Lower bounds from smaller clusters, for ⁹Be K⁻ μ⁻ μ⁻

Four point charges move in continuous three-dimensional space, with H = Σ pᵢ²/2mᵢ + Σᵢ<ⱼ qᵢqⱼ/rᵢⱼ and ħ = 1. Particles 1 to 4 are ⁹Be, K⁻, μ⁻, μ⁻, with charges +4, −1, −1, −1 and masses 79.43, 4.672, 1, 1 in muon masses, so that energies are in muonic hartree. Only Coulomb forces act, and nothing decays. E is the bottom of the spectrum, at zero total momentum, with identical particles symmetric in space. Labels such as 12 name groups of particles. Bound E by splitting H.

Bounds are rounded outwards (lower ones down, upper ones up). Gaps, and percentages of them, come from the printed numbers.

If H is split into pieces, E is at least the sum of their ground energies. An attraction −g/r with kinetic energy νk²/2, where the momentum k is conjugate to the separation, has the ground energy −g²/(2ν). An isolated pair has ν = 1/mᵢ + 1/mⱼ:
attracting pairs | g | ν | energy alone
12 | 4 | 1/79.43 + 1/4.672 | −35.30
13, 14 | 4 | 1/79.43 + 1 | −7.901

Drop the repulsions (23, 24, 34) and divide each particle's kinetic energy equally among its attractions. Rounded down, the pairs get ν₁₂ = 0.2182; ν₁₃ = ν₁₄ = 1.004, so E ≥ −½[16/0.2182 + 2 × 16/1.004] ≥ −52.60. Better, particle 1 gives all to 12. Then ν₁₂ = 0.2266; ν₁₃ = ν₁₄ = 1, and E ≥ −½[16/0.2266 + 2 × 16/1] ≥ −51.31. Letting each k mix in the other particles' momenta was found to gain under 2%.

A triple can also keep part of a repulsion. Each takes a positive part of the kinetic form, which fixes its three ν (rounded here, with their shares of the isolated values; the rest of each is spent in triples that lack that pair). Its energy is at least inf (hφ)/φ for its Hamiltonian h and any φ > 0 (Barta). Here log φ is a polynomial of 255 terms in compactified distances, and Bernstein expansions verify the infimum. With optimized shares:
123 (and likewise 124): potential −2/r₁₂ − 1.68/r₁₃ + 1/r₂₃, with ν₁₂ = 0.1133 (50%), ν₁₃ = 0.2911 (29%), ν₂₃ = 0.3745 (31%). Its pair 12 alone would have −17.65, and the triple is above −18.583.
134: potential −2.32/r₁₃ − 2.32/r₁₄ + 1/r₃₄, with ν₁₃ = 0.7211 (71%), ν₁₄ = 0.7211 (71%), ν₃₄ = 1.3766 (69%). Its pair 13 alone would have −3.732, and the triple is above −5.668.
So E ≥ −2 × 18.583 − 5.668 ≥ −42.84.

From above, 200 correlated Gaussians give E ≤ −42.69, in ball arithmetic. Relative to that energy:
pieces | E ≥ | gap | seconds
pairs, equal shares | −52.60 | 23% | –
pairs, tuned shares | −51.31 | 20% | –
triples | −42.84 | 0.35% | 50
Thus −42.84 ≤ E ≤ −42.69, from the row for triples. Triples close 98% of the gap that pairs leave.

The rest is uncertified. The triples' own trial energies add up to −42.74, so up to about 67% of their gap comes from bounding them, and the rest from the splitting. With the repulsions dropped, the best triples would give about −51.1. In the Gaussian state the repulsion is 5.26 (23, 24) and 1.60 (34), or 80% of the pairs' gap of 8.62. Each triple's mean in that state exceeds its bound. The last column is the loss, relative to |E|, of the best splitting without that triple and its copies.
triple | mean | excess, over all copies | loss without it
123 (×2) | −18.527 | 0.112 | 14%
134 | −5.645 | 0.023 | 4.0%

The relaxations' optimal ⟨1/r⟩, beside the Gaussian state's:
pairs | coupling | triples' optimum | Gaussians
12 | −4 | 18 | 17.6
13, 14 | −4 | 2.8 | 2.75
23, 24 | +1 | 2.6 | 2.63
34 | +1 | 1.6 | 1.60